Quantum Max Cut on a graph with 7 vertices and 14 edges

On 7 qubits, hᵢⱼ = (1 − SWAPᵢⱼ)/2 projects on a singlet. Bound the top eigenvalue λ of Σ hᵢⱼ over the 14 edges 1–2, 1–5, 2–3, 2–4, 2–6, 2–7, 3–4, 3–5, 3–6, 4–5, 4–7, 5–6, 5–7, 6–7.

Bounds are rounded outwards (lower ones down, upper ones up). Percentages come from the printed bounds, and the share of λ that the matching achieves is rounded down.

Any state's score bounds λ from below. A maximum cut, {1,3,4,6,7} | {2,5}, misses 3–4, 3–6, 4–7, 6–7, and scores 10/2 as a product state. Singlets on the matching 2–7, 3–6, 4–5 leave 1/4 on the other edges, and score 3 + 11/4 = 5.75.

From above, a star of d edges has Σh ≤ (d+1)/2, so the positive parts of 2⟨h⟩ − 1 form a fractional matching. Its dual, yᵢ + yⱼ ≥ 1 with y = 1/2 on every vertex, gives λ ≤ (14 + 3.5)/2 = 8.75.

Squares of Hermitian operators are nonnegative, and expand by h² = h and {hᵢⱼ, hᵢₖ} = (hᵢⱼ + hᵢₖ − hⱼₖ)/2. Images are under the 16 symmetries generated by (4 6), (3 4)(6 7) and (2 5).
  (3 − 2(h₁₂ + h₁₅))² = 9 − 6(h₁₂ + h₁₅) − 2h₂₅, weight 29
  (7 − 2h₁₂ − 3(h₂₃ + h₂₄ + h₂₆ + h₂₇))² = 49 − 12h₁₂ − 16.5(h₂₃ + h₂₄ + h₂₆ + h₂₇) − 3(h₁₃ + h₁₄ + h₁₆ + h₁₇) − 4.5(h₃₄ + h₃₆ + h₃₇ + h₄₆ + h₄₇ + h₆₇), weight 7, 2 images
  (9 − 4(h₂₃ + h₃₅) − 5(h₃₄ + h₃₆))² = 81 − 28(h₂₃ + h₃₅) − 32.5(h₃₄ + h₃₆) − 10(h₂₄ + h₂₆ + h₄₅ + h₅₆) − 8h₂₅ − 12.5h₄₆, weight 3, 4 images
The weighted sum is ≥ 0, with constant 29×9 + 2×7×49 + 4×3×81 = 1919. Dropping non-edges, each coefficient of −h should reach 259:
  1–2, 1–5: 29×6 + 7×12 = 258, short by 1 each
  8 edges like 2–3: 7×16.5 + 3×28 + 2×3×10 = 259.5
  3–4, 3–6, 4–7, 6–7: 2×7×4.5 + 2×3×32.5 = 258, short by 1 each
Since h ≤ 1, λ ≤ (1919 + 6)/259 < 7.4325.

Diagonalization certifies 6.99999 ≤ λ ≤ 7.00001. Measured from the lower end, the stars are 25% off and these squares 6.2%. At level k of a hierarchy, a semidefinite program finds the best sum of squares of degree-k polynomials in Paulis or swaps:
  Pauli level 1 (6 moments): λ ≤ 9.5001, 36% off
  swap level 1 (22 moments): λ ≤ 7.1113, 1.6% off
  Pauli level 2 (22 moments): λ ≤ 7.0785, 1.1% off
  swap level 2 (36 moments, 0.2 s): λ ≤ 7.00001, <0.001% off

Uncertified ⟨h⟩ at swap level 1 (in brackets, the top eigenstate), for one edge of each symmetry class: 0.73 (0.67) on 1–2, 0.40 (0.46) on 2–3, 0.62 (0.50) on 3–4. The relaxation puts 7.794 on the 21 pairs within {1…7}, where a total spin ≥ 1/2 allows (7 − 1)(7 + 3)/8 = 7.5. That constraint alone gives 7.00001, closing over 99% of the gap. Summed before rounding, the relaxation puts 4.056 on 2–3, 2–4, 2–6, 2–7, 3–4, 3–6, 4–7, 6–7, whose top eigenvalue is ≈ 4.000. That constraint with its symmetry images gives 7.0917, closing 18% of the gap.

Total spin 7/2 scores 0. For each lower total spin S, the top eigenvalue, and its bound from swap level 1 with ⟨hS²⟩ = S(S+1)⟨h⟩ imposed:
  S = 5/2, irrep [6,1], dimension 7 − 1 = 6: 3.5; bound 3.501
  S = 3/2, irrep [5,2], dimension 21 − 7 = 14: 6; bound 6.001
  S = 1/2, irrep [4,3], dimension 35 − 21 = 14: 7; bound 7.001
Only S = 1/2 has a bound reaching λ.

By the printed squares alone, the matching achieves 5.75/7.4325 ≥ 77.3% of λ.